Bosons with pair hopping on the chain at filling 1/2

Each site of the infinite chain holds any number of bosons, n = b†b. A site has 2 neighbours.
H = −Σ_⟨ij⟩ K_ij + Σ u_i, with K_ij = b_i†b_j + b_i†²b_j² + h.c. and u = 5n(n − 1).
Bound e, the lowest energy per site at mean density ⟨n⟩ = 1/2.

Bounds and percentage ranges are rounded outwards (lower ends down, upper ends up). Gaps and other percentages come from the printed numbers.

Anderson's bound writes H as a sum of overlapping cluster Hamiltonians h, each at least its lowest level. Single bonds need no chemical potential here. Each h conserves N = Σ n, so small N can be diagonalized (levels at or near the minimum are rounded down, to certified floors). For the tail of large N, h is bounded by a sum of one-site floors, since K_ij ≤ κ_i + κ_j with κ = n².
A bond has h = −K₁₂ + ½(u₁ + u₂). On |1, 1⟩, |2, 0⟩ (symmetrized) it is [0, −2; −2, 3]. For N = 0…2 the lowest levels are 0, −1.0001, −1.0001. For whole n the floor is 1.5n² − 2.5n ≥ 2n − 3 on each end, so h ≥ 2N − 6, which is at least 0 from N = 3 on. So e ≥ −1.0001 ≥ −1.001.

For the star of bonds around a site, let h be 0.52u + 0.46n at the centre, plus the mean of 0.48u + 0.44n − K over its 2 neighbours. For N = 0…3 the lowest levels are 0, −0.377, −0.3786, 0.098. For whole n the floor is 1.6n² − 2.14n ≥ n − 1.54 on the centre and 0.7n² − 0.98n ≥ n − 1.28 on each of 2 tips, so h ≥ N − 4.1, which is at least −0.1 from N = 4 on. The stars add up to H with u replaced by u + 0.9n, so e ≥ −0.45 − 0.3786 ≥ −0.829.

Trial states bound e from above. The best Gutzwiller product of one-site states that was found has probabilities P(0), P(1), … ≈ 0.520, 0.461, 0.018, 0.001, <0.001, … with |⟨b⟩| = 0.63. From its unrounded amplitudes, on-site energy 0.21 and hopping −0.856 give e ≤ −0.646. Products of clusters of 2 sites, holding 1/2 of the bonds, give −0.683. Matrix-product states of bond dimension 2, 4, 8 and 12 give −0.741, −0.753, −0.755 and −0.755.

In the table, a cluster's bonds first have equal weights within a class, each with its share of its ends. Then each u, n and bond gets its own weight. The chemical potential is optimized for every entry. Sectors up to the listed N are certified one by one, on symmetric states, which hold the lowest level by Perron–Frobenius. An asterisk means that the tail's floor is reached, so a higher N could do better. Gaps from the reweighted bounds to −0.755 are relative to T = 0.895, the size of the hopping energy in the matrix-product state.
clusters | sites | N ≤ | states in the largest sector | e ≥ (equal) | e ≥ (reweighted) | gap | seconds
bonds | 2 | 24 | 13 | −1.001 | −1.001 | 27% | 0.08
stars | 3 | 5 | 12 | −0.828 | −0.828 | 8.2% | 0.07
4 consecutive sites | 4 | 6 | 44 | −0.837 | −0.823 | 7.6% | 0.1
5 consecutive sites | 5 | 8 | 255 | −0.797 | −0.788 | 3.7% | 0.3
6 consecutive sites | 6 | 9 | 1001 | −0.803 | −0.787 | 3.6% | 0.6
7 consecutive sites | 7 | 10 | 4032 | −0.785 | −0.774 | 2.1% | 1
8 consecutive sites | 8 | 14 | 58200 | −0.789 | −0.773 | 2.0% | 31
9 consecutive sites | 9 | 13 | 101850 | −0.779 | −0.768* | 1.5% | 54

For the 9 consecutive sites, leaving the weights of n, of u or of the bonds unoptimized gives −0.772, −0.775 or −0.778. With all weights free, also making equivalent sites agree on every P(n) up to n = 4 adds nothing visible. Thus −0.768 ≤ e ≤ −0.755, and the Gutzwiller bound is too high by 12% to 14% of T.

With the hopping scaled by s, using reweighted 7 consecutive sites:
s | e ≥ | Gutzwiller e ≤ | its largest |⟨b⟩|
1/4 | −0.170 | −0.131 | 0.53
1/2 | −0.355 | −0.279 | 0.56
3/4 | −0.556 | −0.448 | 0.59
5/4 | −1.012 | −0.878 | 0.66
As e is concave in s, the true hopping energy at s = 1 is at least (−1.012 + 0.755)/0.25 = −1.028 and at most (−0.755 + 0.355)/0.5 = −0.8.